The Ising ferromagnet in a field on the ruby lattice, from its Lee–Yang zeros

The infinite ruby lattice has sites A to F in each cell (r₁,r₂). The bonds are A–B, A–C, A–D(−1,0), A–E(0,−1), B–C, B–D, B–F(0,−1), C–E, C–F(−1,0), D–E, D–F, E–F and their translates, where a bare letter means cell 0. Relative to all spins up, each bond of unlike spins has weight u = e^(−2βJ) = 1/2, and each down spin z = e^(−2βh) = 1/2. Bound p = lim (ln Z)/N per site.

Bounds are rounded outwards (lower ones down, upper ones up), and the table's gaps come from the printed numbers.

By Lee and Yang all zeros lie at z = e^(iθ), so p is the mean of g(x) = ½ ln(1/4 + (1/2)x) over x = 2 − 2cos θ in [0, 4], and g's derivatives alternate in sign. The cluster expansion p = Σ bₖzᵏ gives cₖ = ⟨cos kθ⟩ = −k bₖ, and then ⟨x⟩ = 2 − 2c₁, ⟨x²⟩ = 6 − 8c₁ + 2c₂, and so on.

A cell has six sites of coordination 4, twelve bonds, two triangles and three four-rings. Expanding the density of down spins on Weitz's tree of self-avoiding walks gives:
b₁ = u⁴, so c₁ = −1/16
b₂ = 2u⁶ − (5/2)u⁸, so c₂ = −11/256
b₃ = (1/3)u⁶ + 5u⁸ − 15u¹⁰ + 10u¹², so c₃ = −77/2048
b₄ = (5/2)u⁸ + 10u¹⁰ − 70u¹² + 106u¹⁴ − (195/4)u¹⁶, so c₄ ≈ −0.03267
b₅ = u⁸ + 10u¹⁰ + 2u¹² − 269u¹⁴ + 744u¹⁶ − 753u¹⁸ + (1326/5)u²⁰, so c₅ ≈ −0.03237
b₆ = (1/2)u⁸ + 6u¹⁰ + (163/6)u¹² − 121u¹⁴ − (1585/2)u¹⁶ + (12416/3)u¹⁸ − (14257/2)u²⁰ + 5417u²² − (3095/2)u²⁴, so c₆ ≈ −0.03094
The next cₖ are about −0.0277, −0.0269, −0.0254, −0.0233, −0.0225.

For k = 0, 1, …, the moments mₖ = ⟨xᵏ⟩ begin 1, 17/8, 821/128, 21949/1024, 2461859/32768, then about 270.733. The means of (4 − x)xᵏ begin 15/8, 267/128, 4323/1024, 347613/32768, 7808547/262144. These means, and the rules and series below, use the unrounded cₖ.

A Gauss, Radau or Lobatto rule replaces the spectrum by a few weighted nodes with the same moments up to order K, fixing none, one or both ends of x's range as nodes. The others are the roots of a polynomial that is orthogonal under the weight which vanishes at those ends. The rule integrates a Hermite interpolant of g, whose remainder has one sign, so rules with a node at 0 give lower bounds and the others upper bounds.
K = 1: Lobatto gives (15/32) g(0) + (17/32) g(4) ≈ −0.325 + 0.215, so p ≥ −0.110.
   Gauss gives g(17/8), so p ≤ 0.136.
K = 2: Radau gives (243/821) g(0) + (578/821) g(821/272) ≈ −0.2052 + 0.1988, so p ≥ −0.007.
   Radau gives (50/77) g(89/80) + (27/77) g(4) ≈ −0.0699 + 0.1422, so p ≤ 0.073.
K = 3: Lobatto gives 0.21108 g(0) + 0.52156 g(1441/712) + 0.26736 g(4) ≈ −0.1463 + 0.0607 + 0.1084, so p ≥ 0.022.
   Gauss, from the roots of 1152x² − 4736x + 2675, gives 0.4748 g(0.6760) + 0.5252 g(3.435) ≈ −0.126 + 0.178, so p ≤ 0.052.
K = 4: Radau, from the roots of 136960x² − 688752x + 697421, gives 0.16101 g(0) + 0.41254 g(1.405) + 0.42645 g(3.624) ≈ −0.112 − 0.010 + 0.154, so p ≥ 0.032.
   Radau, from the roots of 184576x² − 573968x + 222955, gives 0.3708 g(0.4550) + 0.41657 g(2.6546) + 0.2126 g(4) ≈ −0.1370 + 0.0949 + 0.0862, so p ≤ 0.045.
K = 5: Lobatto, from the roots of x² − 4.02943x + 3.06944, gives 0.1280 g(0) + 0.3400 g(1.020) + 0.3531 g(3.010) + 0.1789 g(4) ≈ −0.0887 − 0.0467 + 0.0993 + 0.0725, so p ≥ 0.0364.
   Gauss, from the roots of 8517632x³ − 52063488x² + 81316776x − 21431465, gives 0.3023 g(0.3292) + 0.34413 g(2.0440) + 0.3536 g(3.739) ≈ −0.13308 + 0.04140 + 0.13281, so p ≤ 0.0412.

Gaps are relative to the last row's midpoint, p ≈ 0.0390, and K = 9 is skipped.
K | p ≥ | p ≤ | gap/p
6 | 0.0379 | 0.0400 | 5.4%
7 | 0.03855 | 0.03943 | 2.3%
8 | 0.03882 | 0.03921 | 1.0%
10 | 0.038991 | 0.039070 | 0.20%
11 | 0.039014 | 0.039051 | 0.095%
These rules and 11 exact moments took 1 s. Up to K = 2 the lower rules don't beat the trivial p ≥ 0. The cluster expansion begins 1/32 + 11/2048 + 77/49152 + 2141/4194304 ≈ 0.03870. Over a range of z, until the bounds grow wide, K = 8 gives:
z | p ≥ | p ≤
1/10 | 0.006478 | 0.006479
1/4 | 0.017202 | 0.017204
1/2 | 0.03882 | 0.03921
3/4 | 0.062 | 0.076

The magnetization is M = ⟨(3/4)/(1/4 + (1/2)x)⟩. That function's derivatives have the opposite signs, so the K = 11 rules swap sides and give 0.89834 ≤ M ≤ 0.89919. Using only |cₖ| ≤ 1 beyond order 11 would leave a gap of 7.6×10⁻⁵ in p, 2.1 times the one in the row K = 11.